One electron in BH₃⁷⁺, with neighbouring nuclei 0.5 bohr apart

Nuclei of charges 5, 1, 1 and 1 are fixed at the corners of a regular tetrahedron of edge 0.5 bohr. In atomic units and in the continuum, an electron has h = −∇²/2 − Σ Zₖ/rₖ. Bound its lowest level E.

Final and intermediate bounds are rounded outwards (lower ones down, upper ones up), with their coefficients and those of P rounded in the safe direction. Gaps come from the printed bounds.

1. The united atom. With kinetic shares 5/8, 1/8, 1/8, 1/8, h is an average of atoms of charge 8, so E ≥ −8²/2 = −32.

2. One function on each nucleus. With K = (κ² − ∇²)/2, each 1/rₖ is K/κ on e^(−κrₖ) and at most K/(2κ) on its K-orthogonal complement (Coulomb Sturmians). In K's inner product their normalized overlap is S = (1 + κd)e^(−κd) at distance d. So h's nth level is at least −κ²/2 if Σ Zₖ + λₙ ≤ 2κ, where λₙ is the nth largest eigenvalue of SₖₗZₗ.
At κ = 6.58, S is at most 0.1599 (d = 0.5), and λ₁ is at most the largest row sum with the weights 1, 0.21, 0.21, 0.21:
nucleus 1: 5 + 0.63·0.1599 ≤ 5.101
nuclei 2, 3 and 4: 1 + (5.42·0.1599)/0.21 ≤ 5.127
As 8 + 5.127 ≤ 2·6.58, E ≥ −6.58²/2 ≥ −21.65.

3. Sharing between pairs of nuclei. Take a charge 1 from each end of 1–2, 1–3, 1–4, and share the kinetic energy in proportion to charge. That makes h an average of diatomics h′ with charges 4 and 4, and of atoms of charge 8 with weight 1/4. Let R be a diatomic's length, and r₁ and r₂ the distances to its ends. Put ξ = (r₁ + r₂)/R, η = (r₂ − r₁)/R, x = η² and ψ = (ξ + c)^σ·e^(−pξ)P(x), with σ = 8R/(2p) − 1. Then h′ψ/ψ + 2p²/R² = (GP/P − f)/(2r₁r₂), where y = 1/(ξ + c),
f = σ[2pc + σ + 1 − 2(p(c² − 1) + cσ)y + (σ − 1)(c² − 1)y²] and GP = (1 − x)(p²P − 2P′ − 4xP″) + 4xP′.
By Barta's inequality, P > 0 and GP ≥ P·max f prove that h′ is at least −2p²/R². P comes from the power series, and a polynomial is nonnegative on [0, 1] if its coefficients' running sums are.
R = 0.5, p = 1.49: σ = 4/2.98 − 1 ≈ 0.34228, and c = 0.9 gives f ≤ 1.378 − 0.017y + 0.043y² ≤ 1.381 for 0 < y ≤ 1/1.9. P = 1 + 0.41x + 0.05x² has GP − 1.381P = 0.0191 − 0.016069x + 0.131714x² − 0.111005x³, with running sums 0.0191, 0.003031, 0.134745, 0.02374. So h′ ≥ −2·1.49²/0.5² ≥ −17.77.
Hence E ≥ −(1/4)·32 − (3/4)·17.77 ≥ −21.33.

4. A ball around each nucleus. For any vector field F, −∇² ≥ div F − F². Take F outward, of size Z(1 − x²) with x = r/a, in disjoint balls of radius a, and zero outside. In a ball that leaves the potential −W, with W ≤ Z²(1 − x²)²/2 + 2Zx/a + Σ Zₖ/(dₖ − ax), summed over the other nuclei at distances dₖ. That sum is convex, so it lies below its chord. The resulting quartic is convex for x ≥ 0.6, and below that x² − x⁴/2 ≥ 0.82x². Outside the balls the attraction is harmonic, so it peaks on a surface, where it's below W. Hence E ≥ −max W.
Nucleus 1, a = 0.325: the chord runs from 3/0.5 = 6 to 3/0.175 ≤ 17.15, so
W ≤ 18.5 + 41.92x − 25x² + 25x⁴/2 ≤ max(18.5 + 0.6·41.92 − 0.36·20.5, 47.92) = 47.92.
Nuclei 2, 3 and 4, a = 0.175: the chord runs from 7/0.5 = 14 to 7/0.325 ≤ 21.54, so
W ≤ 14.5 + 18.97x − x² + x⁴/2 ≤ max(14.5 + 0.6·18.97 − 0.36·0.82, 32.97) = 32.97.
So E ≥ −47.92.

5. A trial state. Put e^(−s) at nucleus 1, with s = 5r. Its kinetic energy is (1/2)·5², and its potential is 5·v(s), with v = 1/s − (1/s + 1)e^(−2s).
Charge 5 at the centre: v = 1.
Charge 3 at distance 0.5: s = 2.5 and v ≥ 0.39056.
So E ≤ (1/2)·5² − 5·(5 + 3·0.39056) ≤ −18.35.

Result: −21.33 ≤ E ≤ −18.35. Relative to the trial state's total binding, 18.35, the gaps are 74.4% (united atom), 18.0% (Sturmians), 16.2% (pairs of nuclei) and 161% (balls). A Gaussian basis gives −18.59 (uncertified), 2.74 above the lower bound and 0.24 below the upper. The nuclei repel by 18/0.5 = 36, so the total is at least 14.67, above the −25/2 of separated nuclei.

Second case. Nuclei of charges 5, 1, 1 and 1 are fixed at the corners of a regular tetrahedron of edge 1.2 bohr.

1. The united atom. As in the last case.

2. A ball around each nucleus.
Nucleus 1, a = 0.78: the chord runs from 3/1.2 = 2.5 to 3/0.42 ≤ 7.143, so
W ≤ 15 + 17.47x − 25x² + 25x⁴/2 ≤ max(15 + 17.47²/(4·20.5), 19.97) = 19.97.
Nuclei 2, 3 and 4, a = 0.42: the chord runs from 7/1.2 ≤ 5.834 to 7/0.78 ≤ 8.975, so
W ≤ 6.334 + 7.903x − x² + x⁴/2 ≤ max(6.334 + 0.6·7.903 − 0.36·0.82, 13.737) ≤ 13.74.
So E ≥ −19.97.

3. A trial state. Put e^(−s) at nucleus 1, with s = 5r. Its kinetic energy is (1/2)·5², and its potential is 5·v(s), with v = 1/s − (1/s + 1)e^(−2s).
Charge 5 at the centre: v = 1.
Charge 3 at distance 1.2: s = 6 and v ≥ 0.16665.
So E ≤ (1/2)·5² − 5·(5 + 3·0.16665) ≤ −14.99.

Result: −19.97 ≤ E ≤ −14.99. Relative to the trial state's total binding, 14.99, the gaps are 113% (united atom) and 33.2% (balls). The nuclei repel by 18/1.2 = 15, so the total is at least −4.97, above the −25/2 of separated nuclei.

Third case. Nuclei of charges 5, 1, 1 and 1 are fixed at the corners of a regular tetrahedron of edge 3 bohr.

1. The united atom. As in the last case.

2. A ball around each nucleus.
Nucleus 1, a = 1.95: the chord runs from 3/3 = 1 to 3/1.05 ≤ 2.858, so
W ≤ 13.5 + 6.987x − 25x² + 25x⁴/2 ≤ max(13.5 + 6.987²/(4·20.5), 7.987) ≤ 14.10.
Nuclei 2, 3 and 4, a = 1.05: the chord runs from 7/3 ≤ 2.334 to 7/1.95 ≤ 3.590, so
W ≤ 2.834 + 3.161x − x² + x⁴/2 ≤ max(2.834 + 0.6·3.161 − 0.36·0.82, 5.495) ≤ 5.50.
So E ≥ −14.1.

3. A trial state. Put e^(−s) at nucleus 1, with s = 5r. Its kinetic energy is (1/2)·5², and its potential is 5·v(s), with v = 1/s − (1/s + 1)e^(−2s).
Charge 5 at the centre: v = 1.
Charge 3 at distance 3: s = 15 and v ≥ 0.066666.
So E ≤ (1/2)·5² − 5·(5 + 3·0.066666) ≤ −13.49.

Result: −14.1 ≤ E ≤ −13.49. Relative to the trial state's total binding, 13.49, the gaps are 137% (united atom) and 4.5% (balls). The nuclei repel by 18/3 = 6, so the total is at least −8.1, above the −25/2 of separated nuclei.